Smearing bounds for a quantum plasma of three species

Point charges Z fill space on a rigid background of charge density −3/(4πr_s³), with Coulomb forces, in Hartree units. We bound the ground-state energy per particle, ε, at r_s = 0.1, 0.2, 1.5 and 10.

Species | Fixed share | Z | Mass | Statistics
A | 0.7 | 1 | 1 | Fermi, two flavours
B | 0.1 | 3 | 2 | Fermi, one flavour
C | 0.2 | 4 | 4 | Bose

Bounds are rounded outwards (lower ones down, upper ones up) unless marked ≈ or "about", and each species' trial energy is rounded up. Gaps come from the printed numbers.

Following Lieb and Narnhofer, smear each charge over a radius R, with a share Q(y) of it within yR. By Newton's theorem that lowers the repulsion, and with the self-energies Z²α/R added the electrostatic energy is positive. Here α = (1 + ∫₀¹Q²/y² dy)/2. The background costs ZβR²/(2r_s³) more, with β = ∫₀¹y² dQ. The best R = r_s∛(Zα/β) bounds the potential energy by −cZ^(5/3)/r_s, where c = (3/2)∛(α²β).

(a) The density ∝ y³(1 + y²)(1 − y⁵) has Q = (572/425)y⁶ + (429/425)y⁸ − (312/425)y¹¹ − (264/425)y¹³, so Q²/y² = (327184/180625)y¹⁰ + (490776/180625)y¹² + (184041/180625)y¹⁴ − (356928/180625)y¹⁵ − (569712/180625)y¹⁷ − (226512/180625)y¹⁹ + (97344/180625)y²⁰ + (164736/180625)y²² + (69696/180625)y²⁴. Then 2α = 1 + 29744/180625 + 37752/180625 + 61347/903125 − 22308/180625 − 94952/541875 − 56628/903125 + 32448/1264375 + 164736/4154375 + 69696/4515625 = 2532028928/2181046875, and β = 429/425 + 1716/2125 − 264/425 − 1144/2125 = 1397/2125. So ∛(α/β) = 0.9594 and c ≤ 0.9076.

(b) The density ∝ y²(1 + 4y³)(1 − y⁴) has Q = (18/23)y⁵ + (45/23)y⁸ − (10/23)y⁹ − (30/23)y¹², so Q²/y² = (324/529)y⁸ + (1620/529)y¹¹ − (360/529)y¹² + (2025/529)y¹⁴ − (1980/529)y¹⁵ + (100/529)y¹⁶ − (2700/529)y¹⁸ + (600/529)y¹⁹ + (900/529)y²². Then 2α = 1 + 36/529 + 135/529 − 360/6877 + 135/529 − 495/2116 + 100/8993 − 2700/10051 + 30/529 + 900/12167 = 238145445/204356932, and β = 90/161 + 36/23 − 90/253 − 180/161 = 1152/1771. So ∛(α/β) = 0.9640 and c ≤ 0.9067.

(c) The density ∝ (1 + 2y)(1 − y)² has Q = 5y³ − 9y⁵ + 5y⁶, so Q²/y² = 25y⁴ − 90y⁶ + 50y⁷ + 81y⁸ − 90y⁹ + 25y¹⁰. Then 2α = 1 + 5 − 90/7 + 25/4 + 9 − 9 + 25/11 = 513/308, and β = 3 − 45/7 + 15/4 = 9/28. So ∛(α/β) = 1.373 and c ≤ 0.9096.

The uniform ball has α = β = 3/5 and c = 9/10, the best of these. Here ⟨Z^(5/3)⟩ = 0.7 + 0.1 × 6.2403 + 0.2 × 10.079 = 3.3398, which one radius for all would raise to ∛(⟨Z²⟩²⟨Z⟩) = ∛(4.8² × 1.8) = 3.4614. Ideal Fermi seas bound the kinetic energy by (0.7 × 0.58870 + 0.1 × 0.12769)/r_s² ≈ 0.42486/r_s². From above, fermions take the best of a Fermi sea, a polarized one and a polarized determinant of Gaussians on a bcc lattice while bosons take a Bogoliubov state or a bcc crystal of Gaussians. The species are either mixed but independent, or apart in neutral domains, and the table has each one's energy per particle.

r_s | 0.1 | 0.2 | 1.5 | 10
ε ≥, uniform balls of one radius | 11.33 | −4.96 | −1.889 | −0.3073
ε ≥, (a) | 12.17 | −4.54 | −1.832 | −0.2989
ε ≥, (b) | 12.20 | −4.52 | −1.830 | −0.2986
ε ≥, (c) | 12.10 | −4.57 | −1.837 | −0.2996
ε ≥, uniform balls with R ∝ ∛Z | 12.42 | −4.41 | −1.816 | −0.2964
A mixed | 55.53 (sea) | 13.05 (sea) | 0.039 (sea) | −0.0359 (crystal)
B mixed | −7.05 (sea) | −7.06 (crystal) | −1.642 (crystal) | −0.2839 (crystal)
C mixed | −37.28 (crystal) | −23.24 (crystal) | −4.049 (crystal) | −0.6574 (crystal)
ε ≤, mixed | 30.71 | 3.79 | −0.946 | −0.1850
A apart | 105.92 (sea) | 25.34 (sea) | 0.186 (sea) | −0.0425 (crystal)
B apart | 6.14 (sea) | −7.47 (sea) | −2.726 (crystal) | −0.5009 (crystal)
C apart | −43.36 (crystal) | −28.38 (crystal) | −5.201 (crystal) | −0.8556 (crystal)
ε ≤, apart | 66.09 | 11.32 | −1.182 | −0.2509
best gap/(0.9⟨Z^(5/3)⟩/r_s) | 61% | 55% | 32% | 15%

With each species in its own neutral domain, the kinetic bound becomes about 0.81563/r_s², so ε ≥ 51.50 and 5.36 at r_s = 0.1 and 0.2. That exceeds the upper bound, so there they don't separate in that way.